A one-dimensional mixture of two Bose gases and two Fermi gases with contact repulsion

Spinless particles fill an infinite line, with ħ = 1, total density 1 and pair potentials λc δ(x − x′). We bound the ground-state energy per particle, E, at λ = 0.05, 0.2, 1 and 10.

Species | Density | Mass | c with A | c with B | c with C | c with D
A (boson) | 0.2 | 1 | 4 | 2 | 0 | 2
B (boson) | 0.1 | 2 | 2 | 3 | 3 | 0
C (fermion) | 0.3 | 1.25 | 0 | 3 | – | 1
D (fermion) | 0.4 | 1 | 2 | 0 | 1 | –

Bounds on E and e(γ) are rounded outwards (lower ones down, upper ones up). Gaps come from the printed numbers.

A Lieb–Liniger gas of density n, inverse mass μ and coupling g has the energy density μn³e(γ)/2, with γ = g/(μn). Here e rises from γ at weak coupling to π²/3, and is enclosed from its integral equation, at the unrounded γ. The lowest state of any symmetry is bosonic, so this is a lower bound for any set of species that share μ and g. Split H into such pieces, where the μ's of those that hold a species add to at most its 1/mass, and the g's of those that hold a pair to at most its λc. The pieces' energies add to a lower bound. Like fermions never meet, so their coupling counts as ∞.

λ | Piece | n | μ | g | γ | e(γ) ≥ | Energy
0.05 | AB | 0.3 | 0.485 | 0.0983 | 0.676 | 0.4690 | 0.00307
0.05 | AD | 0.6 | 0.031 | 0.1 | 5.38 | 1.828 | 0.00612
0.05 | BC | 0.4 | 0.015 | 0.0517 | 8.62 | 2.202 | 0.00106
0.05 | CD | 0.7 | 0.015 | 0.05 | 4.76 | 1.728 | 0.00445
0.05 | A | 0.2 | 0.484 | 0.0017 | 0.0176 | 0.01659 | 0.00003
0.05 | C | 0.3 | 0.77 | ∞ | ∞ | 3.289 | 0.03419
0.05 | D | 0.4 | 0.954 | ∞ | ∞ | 3.289 | 0.10041
So E ≥ 0.1493. Unused coupling: AB 0.0017, BC 0.0983.
0.2 | AB | 0.3 | 0.41 | 0.27 | 2.20 | 1.116 | 0.0062
0.2 | AD | 0.6 | 0.13 | 0.4 | 5.13 | 1.789 | 0.0251
0.2 | BC | 0.4 | 0.09 | 0.33 | 9.17 | 2.248 | 0.0065
0.2 | CD | 0.7 | 0.062 | 0.2 | 4.61 | 1.701 | 0.0181
0.2 | A | 0.2 | 0.46 | 0.13 | 1.41 | 0.8262 | 0.0015
0.2 | C | 0.3 | 0.648 | ∞ | ∞ | 3.289 | 0.0288
0.2 | D | 0.4 | 0.808 | ∞ | ∞ | 3.289 | 0.0850
So E ≥ 0.171. Unused coupling: AB 0.13, BC 0.27.
1 | AD | 0.6 | 0.59 | 2 | 5.65 | 1.869 | 0.1191
1 | BC | 0.4 | 0.5 | 3 | 15.0 | 2.571 | 0.0411
1 | CD | 0.7 | 0.3 | 1 | 4.76 | 1.728 | 0.0889
1 | A | 0.2 | 0.41 | 2 | 24.4 | 2.813 | 0.0046
1 | D | 0.4 | 0.11 | ∞ | ∞ | 3.289 | 0.0116
So E ≥ 0.265. Unused coupling: AB 2.
10 | AB | 0.3 | 0.38 | 14 | 123 | 3.185 | 0.0163
10 | AD | 0.6 | 0.32 | 20 | 104 | 3.167 | 0.1095
10 | BC | 0.4 | 0.115 | 15.7 | 341 | 3.251 | 0.0120
10 | CD | 0.7 | 0.68 | 10 | 21.0 | 2.747 | 0.3204
10 | A | 0.2 | 0.3 | 6 | 100 | 3.162 | 0.0038
10 | B | 0.1 | 0.005 | 0.3 | 600 | 3.268 | 8×10⁻⁶
10 | C | 0.3 | 0.005 | ∞ | ∞ | 3.289 | 0.0002
So E ≥ 0.462. Unused coupling: AB 6, BC 14.3.

From above, a group of species shares one Lieb–Liniger wavefunction, with μ averaged over its particles and g over its pairs. Groups that overlap are independent, and add the mean field λc n n′ for each two of their species. Separate domains divide the line; n is then the density inside one, and its energy is weighted by its share.

λ | Group | Domain (share) | n | μ | g | γ | e(γ) ≤ | Energy
0.05 | AB | 1 (1) | 0.3 | 5/6 | 0.15 | 0.600 | 0.4259 | 0.00479
0.05 | C | 1 (1) | 0.3 | 0.8 | ∞ | ∞ | 3.290 | 0.03553
0.05 | D | 1 (1) | 0.4 | 1 | ∞ | ∞ | 3.290 | 0.10528
Mean field adds 0.01850, so E ≤ 0.1641.
0.2 | AB | 1 (1) | 0.3 | 5/6 | 0.6 | 2.40 | 1.182 | 0.0133
0.2 | C | 1 (1) | 0.3 | 0.8 | ∞ | ∞ | 3.290 | 0.0355
0.2 | D | 1 (1) | 0.4 | 1 | ∞ | ∞ | 3.290 | 0.1053
Mean field adds 0.0740, so E ≤ 0.229.
1 | A | 1 (1) | 0.2 | 1 | 4 | 20.0 | 2.725 | 0.0109
1 | BC | 1 (1) | 0.4 | 0.725 | ∞ | ∞ | 3.290 | 0.0763
1 | D | 1 (1) | 0.4 | 1 | ∞ | ∞ | 3.290 | 0.1053
Mean field adds 0.3200, so E ≤ 0.513.
10 | A | 1 (0.43) | 20/43 | 1 | 40 | 86.0 | 3.143 | 0.0680
10 | C | 1 (0.43) | 30/43 | 0.8 | ∞ | ∞ | 3.290 | 0.1922
10 | B | 2 (0.57) | 10/57 | 0.5 | 30 | 342 | 3.252 | 0.0025
10 | D | 2 (0.57) | 40/57 | 1 | ∞ | ∞ | 3.290 | 0.3240
So E ≤ 0.587.

Method | λ = 0.05 | λ = 0.2 | λ = 1 | λ = 10
E ≥, pieces of one species (0.03 s per λ) | 0.1437 | 0.147 | 0.152 | 0.154
E ≥, pieces of up to two species (0.07 s) | 0.1493 | 0.171 | 0.265 | 0.462
E ≥, pieces of up to three species (0.07 s) | 0.1493 | 0.171 | 0.265 | 0.462
E ≥, pieces of up to four species (0.07 s) | 0.1493 | 0.171 | 0.265 | 0.462
E ≤, all independent | 0.1643 | 0.230 | 0.563 | 4.255
E ≤, one group | 1.4640 | 1.464 | 1.464 | 1.464
E ≤, all apart | 0.7005 | 0.871 | 1.168 | 1.409
E ≤, best grouping | 0.1641 | 0.229 | 0.513 | 0.587
best gap/upper bound | 9.0% | 25% | 48% | 21%